Low levels of the cubic soft-core Coulomb potential, bounded by tangent power laws

In the continuum in three dimensions, H = −½∇² + V(r) in atomic units, with V(r) = −1/(r³ + 1)^(1/3). A level (n,ℓ) has n radial nodes and angular momentum ℓ. Bound (0,0), (0,1), (1,0), (0,3), (2,0), (1,2), (2,1), (1,3) and (3,0), with errors relative to each level's binding energy.

Bounds are rounded outwards (lower ones down, upper ones up). Errors and gaps come from the printed numbers.

Here V′ = r²/(1 + r³)^(4/3) is positive, and V″ = 2r(1 − 2r³/(1 + r³))/(1 + r³)^(4/3). If V is a convex function of h(r), each tangent c + a h lies below V and bounds every level from below, by min–max. Concavity gives upper bounds. Any contact radius t is valid. The tables round the best t, and give the tangent's a and c, the level in the potential a h, and the bound that results. Errors are measured from the middle of the node count's intervals, in the last table.

For h = −1/r, rV″ + 2V′ = 4r²(1 − r³/(1 + r³))/(1 + r³)^(4/3) is positive, so V is convex in h. Then a = t⁴/(1 + t³)^(4/3) and c = (t³/(1 + t³) − 1)/(1 + t³)^(1/3). The Coulomb levels give E ≥ c − 0.5a²/N², with N = n + ℓ + 1. This is best where t³V′ = t⁵/(1 + t³)^(4/3) equals N².
level | N | t | a | c | level of a h | lower | error
(0,0) | 1 | 1.45 | 0.6851 | −0.1550 | −0.2347 | −0.390 | 26%
(0,1) | 2 | 4.1 | 0.98098 | −0.00347 | −0.12029 | −0.1238 | 3.2%
(1,0) | 2 | 4.1 | 0.98098 | −0.00347 | −0.12029 | −0.1238 | 26%
(0,3) | 4 | 16 | 0.99967457 | −0.00001525 | −0.03122966 | −0.0312450 | 0.023%
(2,0) | 3 | 9 | 0.998174 | −0.000152 | −0.055353 | −0.0556 | 18%
(1,2) | 4 | 16 | 0.999675 | −0.0000153 | −0.0312297 | −0.031245 | 0.24%
(2,1) | 4 | 16 | 0.999675 | −0.000015 | −0.031230 | −0.03125 | 2.2%
(1,3) | 5 | 25 | 0.9999147 | −0.00000256 | −0.01999659 | −0.0199992 | 0.031%
(3,0) | 4 | 16 | 0.9997 | −0.00002 | −0.03123 | −0.0313 | 13%

For h = r³, rV″ − 2V′ = −4r⁵/(1 + r³)^(7/3) is negative, so V is concave in h. Then a = 1/(3(1 + t³)^(4/3)) and c = −(1 + t³/(3(1 + t³)))/(1 + t³)^(1/3). By scaling, E ≤ c + 0.5ε(2a)^(2/5), where ε is a node-count bound for −∇² + r³.
level | ε | t | a | c | level of a h | upper | error
(0,0) | 3.4506 | 2.7 | 0.005871 | −0.4799 | 0.2916 | −0.188 | 39%
(0,1) | 6.1919 | 6.8 | 0.00015524 | −0.1957 | 0.1224 | −0.073 | 39%
(1,0) | 9.5221 | 13.9 | 8.925×10⁻⁶ | −0.09590 | 0.06003 | −0.0358 | 64%
(0,3) | 12.274 | 21 | 1.7137×10⁻⁶ | −0.063488 | 0.039989 | −0.0234 | 25%
(2,0) | 16.37 | 34 | 2.494×10⁻⁷ | −0.03922 | 0.02467 | −0.0145 | 69%
(1,2) | 16.098 | 33 | 2.811×10⁻⁷ | −0.04040 | 0.02545 | −0.0149 | 52%
(2,1) | 19.918 | 48 | 6.279×10⁻⁸ | −0.02778 | 0.01729 | −0.0104 | 66%
(1,3) | 19.536 | 46 | 7.445×10⁻⁸ | −0.02899 | 0.01815 | −0.0108 | 46%
(3,0) | 23.746 | 64 | 1.987×10⁻⁸ | −0.02083 | 0.01301 | −0.0078 | 72%

A validated node count gives the true levels. They are shown with the gap between the best bounds above, the uncertified mean radius, and the local power 1 + rV″/V′ there:
level | E between | envelope gap | ⟨r⟩ | power
(0,0) | −0.3095 and −0.3094 | 65% | 2.35 | −0.71
(0,1) | −0.11996 and −0.11995 | 42% | 5.27 | −0.97
(1,0) | −0.09839 and −0.09838 | 89% | 7.58 | −0.99
(0,3) | −0.03123768 and −0.03123766 | 25% | 18.0 | −1.00
(2,0) | −0.04732 and −0.04731 | 87% | 15.8 | −1.00
(1,2) | −0.0311705 and −0.0311704 | 52% | 21.1 | −1.00
(2,1) | −0.030583 and −0.030582 | 68% | 23.5 | −1.00
(1,3) | −0.01999295 and −0.01999293 | 46% | 31.5 | −1.00
(3,0) | −0.02769 and −0.02768 | 85% | 27.1 | −1.00

Of the eight steps between these levels in order of energy, the envelopes prove (0,0) < (0,1). Convexity in −1/r itself (Baumgartner–Grosse–Martin) puts (1,0) above (0,1), (1,2) above (0,3), (2,1) above (1,2) and (3,0) above (2,1), in fact by 0.022, 0.000067, 0.00059 and 0.0029.